One biased qubit and one mode with transverse coupling

With Pauli matrices X, Y, Z and an untruncated oscillator a, in units of a's quantum,
H = 0.25X + Z + a†a + 0.5X(a + a†).
Bound the ground energy E from below, by sums of squares and by constraints on the ground state's moments.

Bounds are rounded outwards (lower ones down, upper ones up). Gaps and percentages come from the printed numbers, unless stated otherwise.

H is real. A Ritz state with up to 6 quanta gives E ≤ −1.12927149, which is S ≈ 0.0985 below the uncoupled level at −1.0308. Dropping the square A†A with A = 0.5X + a leaves −0.25 + 0.25X + Z, so E ≥ −1.2808, a gap of 1.5 S.

Any other squares A†A may be dropped too, if what remains acts on the qubit alone. Letting A combine a, a† and qubit operators of the same symmetry gives −1.1335, closing 97% of that gap. Further terms in A, the best pair first, with the runners-up in brackets:
Za and Za†: −1.13000, 99.5% closed (in their place, the pair with Xa would reach about −1.13231 and that with iYa −1.13343).
Xa and Xa†: −1.12943, 99.9% closed (in their place, the pair with iYa would reach about −1.12943).

Pruned and rounded, such a certificate is H = R + Σ Qᵢⱼvᵢ†vⱼ, with Q positive semidefinite and given by its lower triangle:
v = (X, iY, Z, a, a†),
Q = [0.561; −0.5, 0.485; −0.111, 0.125, 0.041; 0.354, −0.152, 0.044, 0.949; 0.146, −0.152, −0.044, 0, 0.051].
Expanding reproduces H's terms with oscillators, here up to adjoints:
Xa: 0.354 + 0.146 = 0.5
a†a: 0.949 + 0.051 = 1
iYa: 0.152 − 0.152 = 0
Za: 0.044 − 0.044 = 0
What remains is R = −1.138, so E ≥ −1.138. This short version closes 94% of the first gap.

Allowing every A that is linear in the oscillator is the same as minimizing ⟨H⟩ over moments of degree 2 with all ⟨A†A⟩ ≥ 0, and gives −1.12943. An eigenstate also has ⟨[H, O]⟩ = 0, which that optimum violates. Of the most violated cases, these four gain most, with shares from unrounded bounds:
[H, Xa²] = −a − 2Xa² + 2iYa² has the mean −0.0028. Imposed alone, it closes under 1% of what is left.
[H, Xa] = −0.5 − Xa + 2iYa has the mean 0.0014. Imposed alone, it closes under 1% of what is left.
[H, Za] = −0.5iY − 0.5iYa − Za − i(Ya² + Ya†a) has the mean 0.0010. Imposed alone, it closes under 1% of what is left.
[H, iYa] = −0.5Z + 2Xa − iYa − 0.5Za − Za² − Za†a has the mean 0.0018. Imposed alone, it closes under 1% of what is left.
A ground state has ⟨O†[H, O]⟩ ≥ 0 as well, since O cannot lower its energy. One case limits the fourth moment:
O = a²: ⟨Xa†²a + 2a†²a²⟩ ≤ 0.

In the table O runs over the products whose commutator fits the degree, and ⟨Oᵢ†[H, Oⱼ]⟩ is a positive matrix.
constraints | moments | lower bound | gap/S | time
degree 2: squares | 13 | −1.12943 | 0.0016 | 8 ms
and [H, O] | 13 | −1.129357 | 8.7e-4 | 10 ms
and O†[H, O] | 13 | −1.129357 | 8.7e-4 | 10 ms
degree 4: squares alone | 32 | −1.12943 | 0.0016 | 20 ms
and O†[H, O] for O = a² | 32 | −1.12927221 | 7.3e-6 | 10 ms
and [H, O] | 32 | −1.12927201 | 5.3e-6 | 20 ms
and O†[H, O] | 32 | −1.12927151 | 2.0e-7 | 20 ms
Squares of degree 4 alone gain nothing, as their quartic terms cannot cancel. The solver's residuals are bounded with the ground state's ‖aᵏψ‖ ≤ 0.5ᵏ, which follows from taking those powers for O. Maximizing ⟨H⟩ under the last row's constraints gives E ≤ −1.1292715 with no trial state, which beats the Ritz bound that the gaps are taken from.

With ⟨H⟩ held below the Ritz bound, the sixth row encloses these moments of the equal mixture of ground states:
moment | first row's optimum (uncertified) | proved
⟨X⟩ | −0.317 | [−0.3178, −0.3177]
⟨Z⟩ | −0.894 | [−0.8948, −0.8947]
⟨Xa⟩ | −0.213 | [−0.2123, −0.2122]
⟨a²⟩ | 0.107 | [0.1061, 0.1062]
⟨a†a⟩ | 0.058 | [0.0571, 0.0572]